Moment hierarchy for the spin-1/2 XYZ model in a field on a modulated body-centred cubic lattice, J = (0.6, 0.2, 1, 0.3), η = 0.5, Δ = 0.4, h = 1.2

Spins 1/2 with Pauli matrices X, Y, Z sit on an infinite body-centred cubic lattice with a periodic pattern of couplings. Its 3D cell has two sites (A, B), and B(−1,−1,0) is B shifted by (−1,−1,0) cells. Each cell's eight bonds form four symmetry classes:
class 1, J₁ = 0.6: A–B, A–B(−1,−1,0) (making chains)
class 2, J₂ = 0.2: A–A(1,0,0), A–A(0,1,0) (making sheets)
class 3, J₃ = 1: A–B(0,0,−1), A–B(−1,−1,−1) (making chains)
class 4, J₄ = 0.3: B–B(1,0,0), B–B(0,1,0) (making sheets)
H = Σ J (XᵢXⱼ + η YᵢYⱼ + Δ ZᵢZⱼ) − h Σ Zᵢ counts each bond once, with η = 0.5, Δ = 0.4 and h = 1.2. Bound the ground-state energy per site, e.

Bounds and proved ranges are rounded outwards (lower ends down, upper ends up), and the levels in the term-by-term sum down. Gaps and percentages come from the printed numbers.

Let x₁, x₂, x₃, x₄ be the means of ⟨XX⟩ over each class, y₁, y₂, y₃, y₄ those of ⟨YY⟩ over each class, z₁, z₂, z₃, z₄ those of ⟨ZZ⟩ over each class and m(A), m(B) those of ⟨Z⟩ over each letter's sites. Then e = 0.6 x₁ + 0.2 x₂ + x₃ + 0.3 x₄ + 0.3 y₁ + 0.1 y₂ + 0.5 y₃ + 0.15 y₄ + 0.24 z₁ + 0.08 z₂ + 0.4 z₃ + 0.12 z₄ − 0.6 m(A) − 0.6 m(B). Let each bond take the field 0.3 |J| from an A site and (3/11)|J| from a B site. One bond splits into blocks with ZZ = −1 and 1, with levels −0.24 ± √(0.9² + (9/550)²), 0.24 ± √(0.3² + (189/550)²) in class 1; −0.38, 0.22, 0.08 ± √0.0244 in class 2; −0.4 ± √(1.5² + (3/110)²), 0.4 ± √(0.5² + (63/110)²) in class 3; −0.57, 0.33, 0.12 ± √(0.15² + (9/55)²) in class 4. Term by term, e ≥ −1.1402 − 0.38 − 1.9003 − 0.57 = −3.9905.

Any state bounds e from above. These repeat a unit along the given cell vectors, perhaps with commuting or disjoint gates on top, so that interval arithmetic can evaluate them on the infinite lattice.
optimized unit | repeated by | e ≤
four unentangled spins | (1,1,0) (1,−1,0) (0,0,1) | −2.2229
four spins with 16 commuting gates exp(−iθSᶻSᶻ), one a bond, in local axes | (1,1,0) (1,−1,0) (0,0,1) | −2.2995
two 12-site clusters | (2,0,1) (2,0,−1) (1,3,0) | −2.2774
one 16-site cluster joined by four 4-site gates | (2,2,0) (1,−1,1) (1,−1,−1) | −2.2930

The matrix ⟨P†Q⟩ over any list of operators is positive semidefinite in every state. A ground state averaged over symmetries keeps its energy, so entries can be equated under translations and 4 point operations, and many vanish or coincide by spin symmetries and time reversal. Optimizing over the remaining entries, or moments, is a semidefinite program, whose dual certificate is verified in interval arithmetic. Lists are centred on A and B, with 1 included, and reach is the sum of an operator's sites' distances from the centre, in bonds. For example, with A, B, A(1,0,0), B(0,0,−1) as sites 0 to 3, the matrix's real part includes
P \ Q | X₀ | X₁ | X₂ | iZ₀Y₂ | iZ₀Y₃
X₀ | 1 | x₁ | x₂ | y₂ | y₃
X₁ | x₁ | 1 | ⟨X₁X₂⟩ | 0 | 0
X₂ | x₂ | ⟨X₁X₂⟩ | 1 | −z₂ | 0
iZ₀Y₂ | y₂ | 0 | −z₂ | 1 | ⟨Y₂Y₃⟩
iZ₀Y₃ | y₃ | 0 | 0 | ⟨Y₂Y₃⟩ | 1

rung | operators added (how many at each centre) | moments | e ≥ | relative gap to −2.2995 | seconds
1 | X, Y, Z to reach 1 (27+27); H's own bond strings to reach 1 (24+24) | 146 | −2.4173 | 5.1% | 0.1
2 | X, Y, Z to reach 2 (105+105) | 578 | −2.4081 | 4.7% | 0.5
3 | other Pauli strings on bonds to reach 1 (48+48) | 966 | −2.3249 | 1.1% | 1
4 | X, Y, Z to reach 3 (273+273) | 2466 | −2.3213 | 0.95% | 10

Starting from rung 3's −2.3249, each group of operators is either dropped or extended by one shell:
operators | e ≥ if dropped | next reach (how many) | moments | e ≥ if extended
X, Y, Z | −2.3890 | 3 (273+273) | 2466 | −2.3213
H's own bond strings | −2.3252 | not run | – | –
other Pauli strings on bonds | −2.4081 | not run | – | –
Dropping other Pauli strings on bonds costs most, 0.0832 or 328% of that rung's gap.

Rung 4 raises the −3.9905 found by hand to −2.3213, with a separate certificate that isn't printed. So −2.3213 ≤ e ≤ −2.2995, which is 0.0766 to 0.0984 below the unentangled state's −2.2229. Diagonalizing 16 sites with periods (2,2,0) (1,−1,1) (1,−1,−1) gives an uncertified −2.3049. Minimizing and maximizing a mean under rung 3 and e ≤ −2.2995 bounds it too.
symmetry-averaged mean | rung 4, uncertified | best trial state | proved range
x₁ | −0.907 | −0.923 | −0.962 to −0.814
x₂ | −0.892 | −0.916 | −0.964 to −0.759
x₃ | −0.924 | −0.932 | not run
x₄ | −0.903 | −0.927 | not run
y₁ | −0.087 | −0.067 | not run
y₂ | −0.032 | −0.021 | not run
y₃ | −0.153 | −0.125 | not run
y₄ | −0.042 | −0.030 | not run
z₁ | −0.047 | −0.029 | not run
z₂ | 0.014 | 0.021 | not run
z₃ | −0.112 | −0.085 | not run
z₄ | −0.009 | 0.0001 | not run
m(A) | 0.212 | 0.203 | not run
m(B) | 0.181 | 0.170 | 0.028 to 0.320
XX on A–B(−1,0,0) (2 steps) | 0.897 | not run | 0.782 to 0.959
XX on A–A(1,1,0) (2 steps) | 0.898 | not run | 0.759 to 0.969
XX on A–A(1,0,1) (3 steps) | −0.892 | not run | −0.972 to −0.730
XX on A–B(−2,0,0) (3 steps) | −0.897 | not run | not run
XX on A–A(1,−1,1) (4 steps) | 0.901 | not run | not run

At other values of h, rung 3 and a state with commuting gates, its repeating unit and angles chosen afresh for each row, give these bounds, beside some of the rung's uncertified means:
h | e ≥ | e ≤ | relative gap | m(A) | m(B) | XX on A–B(−1,0,0)
0.45 | −2.2243 | −2.2036 | 0.94% | 0.08 | 0.06 | 0.92
0.7 | −2.2476 | −2.2258 | 0.98% | 0.13 | 0.10 | 0.92
0.95 | −2.2812 | −2.2578 | 1.0% | 0.17 | 0.14 | 0.91
1.45 | −2.3784 | −2.3511 | 1.2% | 0.25 | 0.21 | 0.88
1.7 | −2.4418 | −2.4126 | 1.2% | 0.29 | 0.25 | 0.86
2.2 | −2.5992 | −2.5660 | 1.3% | 0.38 | 0.33 | 0.82